Proving the ground-state spin of a seven-site cluster with 11 bonds as the repulsion varies

The seven sites have one orbital each, and the 11 bonds are 1–2–3–4–5, 1–4, 1–7, 2–5, 2–6, 3–6, 3–7 and 4–6. The Hamiltonian is H = −t Σ hᵢⱼ + U Σ nᵢ↑nᵢ↓, where hᵢⱼ = Σσ (c†ᵢσ cⱼσ + h.c.) hops along a bond. Here t = 1, so energies are in units of t.

E(S) is the finite model's lowest energy with six electrons and total spin S. Which spin is lowest at each point of 4 ≤ U ≤ 16?

Lower bounds are rounded down, intervals where the spin is proved are rounded inwards, and those that contain a crossing outwards. Percentages come from the printed intervals.

The one-electron levels are −3.323, −0.804, −0.484, 0, 0.394, 1.390 and 2.826, so six free electrons close a shell below a gap of 0.484. Values on a grid prove nothing in between, but each E is a minimum of functions linear in U, and so is concave. It therefore lies above the chord through any two lower bounds, between their points, and below the straight line ⟨H(U)⟩ of any one trial state, whose slope is that state's number of doubly occupied sites. The lower bounds below come from verified Cholesky factorizations (the numbers of multiplets are 490 for S = 0 and 588 for S = 1; 2.1 s in all), and the lines from the lowest state at each point, rounded upwards.

U | E(0) ≥ | line above E(0) | E(1) ≥ | line above E(1) | other spins ≥
4 | −5.8399 | −7.5021 + 0.4156U | −5.7979 | −7.4721 + 0.4186U | −5.4300
5 | −5.4675 | −7.1353 + 0.3336U | −5.4270 | −7.0687 + 0.3284U | −5.1096
6 | −5.1658 | −6.8015 + 0.2727U | −5.1330 | −6.7107 + 0.263U | −4.8525
7 | −4.9175 | −6.4997 + 0.2261U | −4.8955 | −6.3952 + 0.2143U | −4.6457
8 | −4.7104 | −6.2269 + 0.1896U | −4.7007 | −6.1173 + 0.1771U | −4.4778
8.5 | −4.6195 | −6.1003 + 0.1743U | −4.6160 | −5.991 + 0.1618U | −4.4056
9 | −4.5359 | −5.9797 + 0.1605U | −4.5386 | −5.8725 + 0.1483U | −4.3400
10 | −4.3877 | −5.7547 + 0.1368U | −4.4022 | −5.6567 + 0.1255U | −4.2256
12 | −4.1526 | −5.359 + 0.1006U | −4.1865 | −5.2975 + 0.0926U | −4.0476
16 | −3.8474 | −4.7646 + 0.0574U | −3.8993 | −4.7867 + 0.0555U | −3.8163

The lines above E(1) from U = 12 and 16 meet at U ≈ 13.768, at a height of −4.0226. The nearest rival chord, under E(0), is at −4.0177 there and clears both ends too, so S = 1 on that whole interval. Between U = 8.5 and 9, the chord under E(1) minus the line −6.1003 + 0.1743U above E(0) goes from 0.00275 to −0.0070, which gives S = 0 from 8.5 up to 8.64. Between U = 9 and 8.5, the chord under E(0) minus the line −5.8725 + 0.1483U above E(1) goes from 0.0019 to −0.00755, which gives S = 1 from 9 down to 8.90. The points were chosen one at a time, each near the middle of a long stretch that was still open. Using every interval's chords and the lines from its two ends, they decide this much:

point added | proved | share of the range left open
4 and 16 | S = 0 on (4, 4.16); S = 1 on (15.54, 16) | 95%
8 | S = 0 on (4, 4.29) and (7.89, 8.1); S = 1 on (15.03, 16) | 88%
12 | S = 0 on (4, 4.29) and (7.89, 8.15); S = 1 on (11.29, 16) | 56%
6 | S = 0 on (4, 4.5), (5.46, 6.57) and (7.65, 8.15); S = 1 on (11.29, 16) | 43%
10 | S = 0 on (4, 4.5), (5.46, 6.57) and (7.65, 8.23); S = 1 on (9.61, 16) | 29%
9 | S = 0 on (4, 4.5), (5.46, 6.57) and (7.65, 8.34); S = 1 on (8.93, 16) | 22%
7 | S = 0 on (4, 4.5) and (5.46, 8.34); S = 1 on (8.93, 16) | 13%
5 | S = 0 on (4, 8.34); S = 1 on (8.93, 16) | 4.9%
8.5 | S = 0 on (4, 8.64); S = 1 on (8.9, 16) | 2.2%

The singlet and the triplet cross somewhere in 8.64 ≤ U ≤ 8.90. At U = 9 their lines' slopes are 0.1605 and 0.1483, so raising U favours the triplet.